A rank-one comparison for the transverse-field Ising model on a square with a triangular roof

Each site has a spin ½ with Pauli matrices X, Y, Z, and a string is a product of these. Enclose the lowest eigenvalue E₀ of
  (a) H = Z₁Z₂ + Z₁Z₄ + 2Z₁Z₅ + Z₂Z₃ + Z₂Z₅ + 2Z₃Z₄ − 2X₁ − 3X₂ − 2X₃ − 3X₄ − 2X₅
  (b) H = Z₁Z₂ + Z₁Z₄ + Z₁Z₅ + Z₂Z₃ + Z₂Z₅ + Z₃Z₄ − 3X₁ − 3X₂ − 3X₃ − 3X₄ − 3X₅
  (c) H = −Z₁Z₂ + Z₁Z₄ + 2Z₁Z₅ + Z₂Z₃ + 2Z₂Z₅ + 2Z₃Z₄ − 4X₁ − 4X₂ − 3X₃ − 3X₄ − 4X₅

Bounds, including intermediate ones, are rounded outwards (lower ones down, upper ones up). Percentages come from the rounded numbers as printed.

(a) Write H = T + V, with T the field. Flipping all spins changes neither. In the Z basis and in binary order from all up, with the first spin kept up, V = 8, 2, 2, −4, 2, −4, 4, −2, 2, 0, −4, −6, 0, −2, 2, 0. Adding the two minima gives E₀ ≥ −12 − 6 = −18.

By Perron–Frobenius the ground state is even under that flip, and an even excitation of T's ground state φ reverses at least two X's. In the even sector, T's lowest level is −12 and its next is Δ = 2(2 + 2) = 8 higher, so there T ≥ −4 − 8|φ⟩⟨φ|. With D = V + 9.44, this gives H + 13.44 ≥ D − Δ|φ⟩⟨φ|. As D is positive, the right side is nonnegative just when ⟨φ|D⁻¹|φ⟩ ≤ 1/Δ, and φ weights all configurations equally. Counting equal values of V together, 16⟨φ|D⁻¹|φ⟩ is
  1/3.44 + 3/5.44 + 2/7.44 + 3/9.44 + 5/11.44 + 1/13.44 + 1/17.44 ≤ 1.9976 ≤ 16/8,
which proves E₀ ≥ −13.44.

For an upper bound, take these blocks side by side (unnormalized, with Z = 1 on ↑):
  2|↑↑↑⟩ + 4|↑↑↓⟩ + 3|↑↓↑⟩ + 4|↑↓↓⟩ + 4|↓↑↑⟩ + 3|↓↑↓⟩ + 4|↓↓↑⟩ + 2|↓↓↓⟩ on sites 1, 2 and 5, with ⟨X₁⟩ = ⟨X₅⟩ = 8/9, ⟨Z₁⟩ = ⟨Z₂⟩ = 0, ⟨X₂⟩ = 44/45, ⟨Z₁Z₂⟩ = ⟨Z₂Z₅⟩ = −1/9, ⟨Z₁Z₅⟩ = −19/45
  2|↑↑⟩ + 3|↑↓⟩ + 3|↓↑⟩ + 2|↓↓⟩ on sites 3 and 4, with ⟨X₃⟩ = ⟨X₄⟩ = 12/13, ⟨Z₃⟩ = ⟨Z₄⟩ = 0, ⟨Z₃Z₄⟩ = −5/13
A term's mean is the product of its parts' means in the blocks. This gives ⟨H⟩ = −1/9 + 2·(−19/45) − 1/9 + 2·(−5/13) − 2·(8/9) − 3·(44/45) − 2·(12/13) − 3·(12/13) − 2·(8/9) = −1514/117 ≤ −12.9401.

Hence −13.44 ≤ E₀ ≤ −12.9401, a gap of 53% of the trial energy's depth below the lowest level of the field alone (at −12). Numerically (uncertified) E₀ ≈ −13.1880, so the lower bound has 50% of the slack.

(b) Now V = 6, 2, 2, −2, 2, −2, 2, −2, 0, 0, −4, −4, 0, 0, 0, 0. Adding the two minima gives E₀ ≥ −15 − 4 = −19.

In the even sector, T's lowest level is −15 and its next is Δ = 2(3 + 3) = 12 higher, so there T ≥ −3 − 12|φ⟩⟨φ|. With D = V + 12.48, this gives H + 15.48 ≥ D − Δ|φ⟩⟨φ|. Then 16⟨φ|D⁻¹|φ⟩ is
  2/8.48 + 3/10.48 + 6/12.48 + 4/14.48 + 1/18.48 ≤ 1.3333 ≤ 16/12,
which proves E₀ ≥ −15.48.

For an upper bound, take these blocks side by side:
  3|↑↑↑⟩ + 4|↑↑↓⟩ + 4|↑↓↑⟩ + 4|↑↓↓⟩ + 4|↓↑↑⟩ + 4|↓↑↓⟩ + 4|↓↓↑⟩ + 3|↓↓↓⟩ on sites 1, 2 and 5, with ⟨X₁⟩ = ⟨X₂⟩ = ⟨X₅⟩ = 56/57, ⟨Z₁⟩ = ⟨Z₂⟩ = 0, ⟨Z₁Z₂⟩ = ⟨Z₁Z₅⟩ = ⟨Z₂Z₅⟩ = −7/57
  5|↑↑⟩ + 6|↑↓⟩ + 6|↓↑⟩ + 5|↓↓⟩ on sites 3 and 4, with ⟨X₃⟩ = ⟨X₄⟩ = 60/61, ⟨Z₃⟩ = ⟨Z₄⟩ = 0, ⟨Z₃Z₄⟩ = −11/61
This gives ⟨H⟩ = −7/57 − 7/57 − 7/57 − 11/61 − 3·(56/57) − 3·(56/57) − 3·(60/61) − 3·(60/61) − 3·(56/57) ≤ −15.2924.

Hence −15.48 ≤ E₀ ≤ −15.2924, a gap of 64% of the trial energy's depth below the lowest level of the field alone (at −15). Numerically E₀ ≈ −15.4733, so the upper bound has 96% of the slack.

(c) Now V = 7, −1, 1, −7, 1, −7, 3, −5, 3, 3, −3, −3, 1, 1, 3, 3. Adding the two minima gives E₀ ≥ −18 − 7 = −25.

In the even sector, T's lowest level is −18 and its next is Δ = 2(3 + 3) = 12 higher, so there T ≥ −6 − 12|φ⟩⟨φ|. With D = V + 13.43, this gives H + 19.43 ≥ D − Δ|φ⟩⟨φ|. Then 16⟨φ|D⁻¹|φ⟩ is
  2/6.43 + 1/8.43 + 2/10.43 + 1/12.43 + 4/14.43 + 5/16.43 + 1/20.43 ≤ 1.3324 ≤ 16/12,
which proves E₀ ≥ −19.43.

For an upper bound, take these blocks side by side:
  2|↑↑↑⟩ + 3|↑↑↓⟩ + 2|↑↓↑⟩ + 2|↑↓↓⟩ + 2|↓↑↑⟩ + 2|↓↑↓⟩ + 3|↓↓↑⟩ + 2|↓↓↓⟩ on sites 1, 2 and 5, with ⟨X₁⟩ = ⟨X₂⟩ = ⟨X₅⟩ = 20/21, ⟨Z₁⟩ = ⟨Z₂⟩ = 0, ⟨Z₁Z₂⟩ = 5/21, ⟨Z₁Z₅⟩ = ⟨Z₂Z₅⟩ = −5/21
  3|↑↑⟩ + 4|↑↓⟩ + 4|↓↑⟩ + 3|↓↓⟩ on sites 3 and 4, with ⟨X₃⟩ = ⟨X₄⟩ = 24/25, ⟨Z₃⟩ = ⟨Z₄⟩ = 0, ⟨Z₃Z₄⟩ = −7/25
This gives ⟨H⟩ = −5/21 + 2·(−5/21) + 2·(−5/21) + 2·(−7/25) − 4·(20/21) − 4·(20/21) − 3·(24/25) − 3·(24/25) − 4·(20/21) = −9943/525 ≤ −18.9390.

Hence −19.43 ≤ E₀ ≤ −18.9390, a gap of 52% of the trial energy's depth below the lowest level of the field alone (at −18). Numerically E₀ ≈ −19.1091, so the lower bound has 65% of the slack.